An organic radical with 8 nuclei, in a field

An electron spin 1/2 has H = 200 Sᶻ + Σ A S·I (model values, MHz) with 3 × ¹³C (I = 1/2, A = 30), 2 × ¹⁴N (I = 1, A = 20), 1 × ¹⁴N (I = 1, A = 15) and 2 × ¹³C (I = 1/2, A = −12). Bound the lowest energy E at M = Sᶻ + Σ Iᶻ = −2, 0 and 3.

Bounds are rounded outwards (lower ones down, upper ones up), and the pieces' minima and the coefficients in Hψ/ψ are rounded down. Gains and percentages come from the printed bounds.

A star of bonds has no sign problem, so by Perron–Frobenius each group's total spin K is maximal in the lowest state, K = (3/2, 2, 1, 1). Give each a piece A S·K + βSᶻ − μm, with m = Sᶻ + Kᶻ. These sum to H − μM if Σβ = 200 + 3μ, and then E ≥ μM + the sum of their minima. Their lower Breit–Rabi levels are −A/4 − μm − ½√(A²(K+½)² + 2Aβm + β²), or AK/2 ± β/2 − μm in the stretched states m = ±(K+½). With μ = 0, β = (93, 65, 42, 0) gives E ≥ −74.263 − 56.539 − 30.677 − 6.000 = −167.479 at every M.

Barta's bound is E ≥ min Hψ/ψ for any ψ > 0, with the off-diagonal elements made negative. View a group as 2K qubits with n up, and take ψ = Π zⁿ. To the diagonal energy, flip-flops add −Σ|A|z(2K − n)/2 with the electron up, and −Σ|A|n/(2z) with it down.

M = −2. The basis state Sᶻ = −1/2, Kᶻ = (3/2, −1, −1, −1) gives E ≤ −(200 + 30×3/2 − 20×1 − 15×1 + 12×1)/2 = −111. With μ = −10.7 the minima are:
  A = 30, β = 74, at m = 0: −7.5 − ½√(60² + 74²) ≥ −55.135
  A = 20, β = 79, at m = −3/2: −5 − 16.05 − ½√(50² − 4740 + 79²) ≥ −52.677
  A = 15, β = 33, at m = −1/2: −3.75 − 5.35 − ½√(22.5² − 495 + 33²) ≥ −25.686
  A = −12, β = −18.1, at m = −3/2 (stretched): −6 + 9.05 − 16.05 ≥ −13.000
So E ≥ −55.135 − 52.677 − 25.686 − 13.000 + 21.4 = −125.098. With z = (2.81, 1.35, 0.757, 1), Hψ/ψ is at least:
  electron up, Σn = 3: −147.805 + 57.15n₁ + 23.5n₂ + 13.177n₃, least at (0, 0, 1, 2): −134.628
  electron down, Σn = 4: −56 − 20.339n₁ − 17.408n₂ − 17.408n₃, least at (3, 1, 0, 0): −134.425
So E ≥ −134.628 by Barta. Diagonalizing 44 states certifies [−119.380, −119.379], with ⟨Kᶻ⟩ ≈ (0.90, −0.66, −0.81, −0.99).

M = 0. The basis state Sᶻ = −1/2, Kᶻ = (3/2, 1, −1, −1) gives E ≤ −(200 + 30×3/2 + 20×1 − 15×1 + 12×1)/2 = −131. With μ = −9 the minima are:
  A = 30, β = 56, at m = 1: −7.5 + 9 − ½√(60² + 3360 + 56²) ≥ −48.740
  A = 20, β = 91, at m = −1/2: −5 − 4.5 − ½√(50² − 1820 + 91²) ≥ −56.832
  A = 15, β = 42, at m = −1/2: −3.75 − 4.5 − ½√(22.5² − 630 + 42²) ≥ −28.500
  A = −12, β = −16, at m = −3/2 (stretched): −6 + 8 − 13.5 ≥ −11.500
So E ≥ −48.740 − 56.832 − 28.500 − 11.500 = −145.572. With z = (3, 3, 1.3, 1), Hψ/ψ is at least:
  electron up, Σn = 5: −230.5 + 60n₁ + 40n₂ + 17.25n₃, least at (0, 1, 2, 2): −156
  electron down, Σn = 6: −56 − 20n₁ − 13.334n₂ − 13.27n₃, least at (3, 3, 0, 0): −156.002
So E ≥ −156.002 by Barta. Diagonalizing 62 states certifies [−138.048, −138.047], with ⟨Kᶻ⟩ ≈ (1.24, 0.80, −0.58, −0.99).

M = 3. The basis state Sᶻ = −1/2, Kᶻ = (3/2, 2, 1, −1) gives E ≤ −(200 + 30×3/2 + 20×2 + 15×1 + 12×1)/2 = −156. With μ = 0 the minima are:
  A = 30, β = 93, at m = 1: −7.5 − ½√(60² + 5580 + 93²) ≥ −74.263
  A = 20, β = 65, at m = 3/2: −5 − ½√(50² + 3900 + 65²) ≥ −56.539
  A = 15, β = 42, at m = 1/2: −3.75 − ½√(22.5² + 630 + 42²) ≥ −30.677
  A = −12, β = 0, at m = −3/2 (stretched): −6 + 0 ≥ −6.000
So E ≥ −74.263 − 56.539 − 30.677 − 6.000 = −167.479. With z = (5.95, 9.43, 12.9, 1), Hψ/ψ is at least:
  electron up, Σn = 8: −794.45 + 104.25n₁ + 104.3n₂ + 104.25n₃, least at (3, 1, 2, 2): −168.9
  electron down, Σn = 9: −56 − 17.522n₁ − 11.061n₂ − 8.082n₃, least at (3, 4, 2, 0): −168.974
So E ≥ −168.974 by Barta. Diagonalizing 28 states certifies [−159.9785, −159.9784], with ⟨Kᶻ⟩ ≈ (1.49, 1.99, 1.00, −1.00).

Each bound's distance from the upper end of E's enclosure, relative to that end's gain below the basis state. The last two bounds optimize a log ψ that is quadratic in the n's:
M | gain | pieces | Barta | quadratic, lower | quadratic, upper
−2 | 8.379 | 68% | 182% | −120.04 (7.9%) | −119.353 (0.31%)
0 | 7.047 | 107% | 255% | −138.95 (13%) | −138.020 (0.38%)
3 | 3.9784 | 189% | 226% | −159.9786 (<0.01%) | −159.9783 (<0.01%)